Josephson array at offset charge 1/5 on the honeycomb bilayer: moment bootstrap

On the infinite honeycomb bilayer (one layer directly above the other), each site has a phase θ and an integer charge n = −i∂/∂θ. A site has 3 in-plane bonds and 1 interlayer bond. With ν = n − 1/5 and θ_ij = θ_i − θ_j,
H = ½ Σ ν_i² − 0.2 Σ_in-plane cos θ_ij − 0.2 Σ_interlayer cos θ_ij.
Bound the ground-state energy per site, e.

Bounds and proved ranges are rounded outwards (lower ends down, upper ends up). Gaps come from the rounded bounds.

A first lower bound is an uncertainty relation. Let C + iS = 0.2 Σ_in-plane exp i(θ − θ_j) + 0.2 exp i(θ − θ_interlayer) around a site, so that C² + S² ≤ 0.64. For A = ν − i(0.6)S, A†A ≥ 0 reads ν² ≥ 0.6C − 0.36S². A site's energy is at least ½ν² − ½C ≥ 0.18C² − 0.2C − 0.1152, so e ≥ −0.171. Using instead ν² ≥ 0.04 and C ≤ 0.8 gives −0.38.

Trial states give the upper bounds −0.0279 from a mean-field product with ⟨n⟩ = 0.16 and |⟨exp iθ⟩| = 0.63; −0.0341 from a product of clusters of 4 sites.

The bootstrap works with the moments of a large periodic lattice's ground state, which stays a ground state when averaged over the space group, complex conjugation and the global phase. Let 1 be a neighbour of site 0 across an in-plane bond and 2 be a neighbour across an interlayer bond, with a prime for another such neighbour, and average over the choices. Products are Weyl-ordered. Then
e = ½⟨ν²⟩ − 0.3⟨cos(θ₀ − θ₁)⟩ − 0.1⟨cos(θ₀ − θ₂)⟩.
Minimizing this under constraints that the ground state obeys gives a lower bound. For any operators O, the matrix ⟨O†O′⟩ is positive (positivity), and ⟨[H, O]⟩ = 0 (stationarity). As no O can lower the energy, the matrix G(O, O′) = ½⟨O†[H, O′] + O′†[H, O]⟩ is positive too (stability). For example,
⟨[H, ν₀ exp i(θ₀ − θ₁)]⟩ = −0.1 − 0.2⟨cos(θ₁ − θ₁′)⟩ − 0.1⟨cos(θ₁ − θ₂)⟩ − ⟨ν₀ν₁ cos(θ₀ − θ₁)⟩ + ⟨ν₀² cos(θ₀ − θ₁)⟩ + 0.1⟨cos(2θ₀ − 2θ₁)⟩ + 0.2⟨cos(2θ₀ − θ₁ − θ₁′)⟩ + 0.1⟨cos(2θ₀ − θ₁ − θ₂)⟩ = 0
⟨[H, ν₀ exp i(θ₀ − θ₂)]⟩ = −0.1 − 0.3⟨cos(θ₁ − θ₂)⟩ − ⟨ν₀ν₂ cos(θ₀ − θ₂)⟩ + ⟨ν₀² cos(θ₀ − θ₂)⟩ + 0.1⟨cos(2θ₀ − 2θ₂)⟩ + 0.3⟨cos(2θ₀ − θ₁ − θ₂)⟩ = 0
G(exp(iθ), exp(iθ)) = 1/2 + ⟨ν⟩
G(exp(−iθ), exp(−iθ)) = 1/2 − ⟨ν⟩
G(exp i(θ₀ − θ₁), exp i(θ₀ − θ₁)) = 1

The first rung is positivity for the operators 1, ν₀, and ν_j and exp ±iθ_0j for the 4 neighbours j of site 0. Later rungs add stationarity and stability, which grow with the moments in use, and these groups of operators (not counting any that the first rung has):
phases (29 operators): exp iθ within three steps
far (33 operators): ν and exp iθ_ij on bonds with an end within one step
two-step (30 operators): exp iθ_ik for two-step paths ijk that contain site 0
doubles (44 operators): exp 2iθ_ij on bonds at site 0, and exp ±i(θ_ji + θ_jk) for paths ijk that contain site 0
kicks (52 operators): exp iθ_i times 1, ν_i, ν_j or exp iθ_ij, and adjoints, on the same bonds
currents (16 operators): ν_i exp ±iθ_ij there
integers: ⟨O†N(N − 1)O′⟩ is positive for phase factors O, as N = n₀ or n₀ + n_j is a whole number
Each dual certificate is checked in interval arithmetic. Its residual is controlled by a priori bounds from ⟨ν²⟩ ≤ 0.85, which holds because e is at most the energy of n = 0.

Each row keeps the earlier constraints. Where there was a choice, the first column shows the gap that each candidate would leave, and the best was taken. Gaps to −0.0341 are relative to the best trial state's gain over the state n = 0, which is 0.02 + 0.0341 = 0.0541.
gap if added | added | moments | largest matrix | e ≥ | gap | seconds (other candidates excluded)
– | first rung | 19 | 14 | −0.1339 | 184% | 0.02
phases 184%, far 169%, two-step 143%, doubles 124%, kicks 100%, currents 101%, integers 182%, stationarity 184%, stability 184% | kicks | 66 | 26 | −0.0884 | 100% | 0.04
phases 100%, far 100%, two-step 97%, doubles 100%, currents 100%, integers 87%, stationarity 98%, stability 100% | integers | 107 | 26 | −0.0811 | 87% | 0.04
phases 87%, far 86%, two-step 83%, doubles 87%, currents 84%, stationarity 85%, stability 87% | two-step | 284 | 44 | −0.0790 | 83% | 0.1
phases 81%, far 80%, doubles 81%, currents 66%, stationarity 81%, stability 83% | currents | 301 | 60 | −0.0700 | 66% | 0.2
phases 66%, far 62%, doubles 62%, stationarity 63%, stability 66% | far | 414 | 93 | −0.0674 | 62% | 0.5
phases 62%, doubles 57%, stationarity 57%, stability 62% | stationarity | 414 | 93 | −0.0650 | 57% | 0.3
phases 57%, doubles 54%, stability 57% | doubles | 666 | 137 | −0.0632 | 54% | 0.9
phases 54%, stability 54% | phases | 702 | 137 | −0.0632 | 54% | 1
– | stability | 817 | 137 | −0.0632 | 54% | 2
The last rung has 61 stationarity equations. Its gap is 72% without currents, 67% without integers, 60% without two-step, 59% without far, 57% without stationarity, 57% without doubles and still 54% without any one of kicks, stability or phases.

Some optimal moments of the first and last rungs follow. They are uncertified, and quantities at an optimum use their unrounded values. Extremizing a moment on the last rung, with the energy held below the best trial state's, proves a range for it. A dash marks a first-rung moment that isn't in e.
moment | first rung | last rung | proved range
⟨ν⟩ | – | −0.07 | −0.22 to 0.18
⟨ν²⟩ | 0.15 | 0.24 | 0.12 to 0.38
⟨cos(θ₀ − θ₁)⟩ | 0.52 | 0.46 | 0.22 to 0.56
⟨cos(θ₀ − θ₂)⟩ | 0.52 | 0.46 | 0.09 to 0.58
⟨ν₀ν₁⟩ | – | −0.04 | −0.14 to 0.05
⟨cos(2θ₀ − 2θ₁)⟩ | – | 0.04 | −0.06 to 0.12
The bounds leave open whether the mean charge ⟨n⟩ = ⟨ν⟩ + 1/5 is exactly 0. In all, −0.0632 ≤ e ≤ −0.0341. Fitted to the last rung's moments, the operator A ≈ ν₀ + 0.071 − 0.25i Σ_in-plane sin θ_0j − 0.26i Σ_interlayer sin θ_0j + 0.037i Σ_in-plane sin 2θ_0j + 0.05i Σ_interlayer sin 2θ_0j has ⟨A†A⟩ = 0.012 before rounding, against 0.24 for its first term alone, so its square is a nearly tight constraint.

With kicks, integers, two-step, currents and far added, at other Josephson couplings:
factor | e ≥ | trial state's e | ⟨ν⟩
1/4 | 0.01714 | 0.01753 | −0.2018 to −0.1956
1/2 | 0.0044 | 0.0104 | −0.23 to −0.08
2 | −0.288 | −0.243 | −0.31 to 0.29
4 | −0.834 | −0.784 | −0.32 to 0.32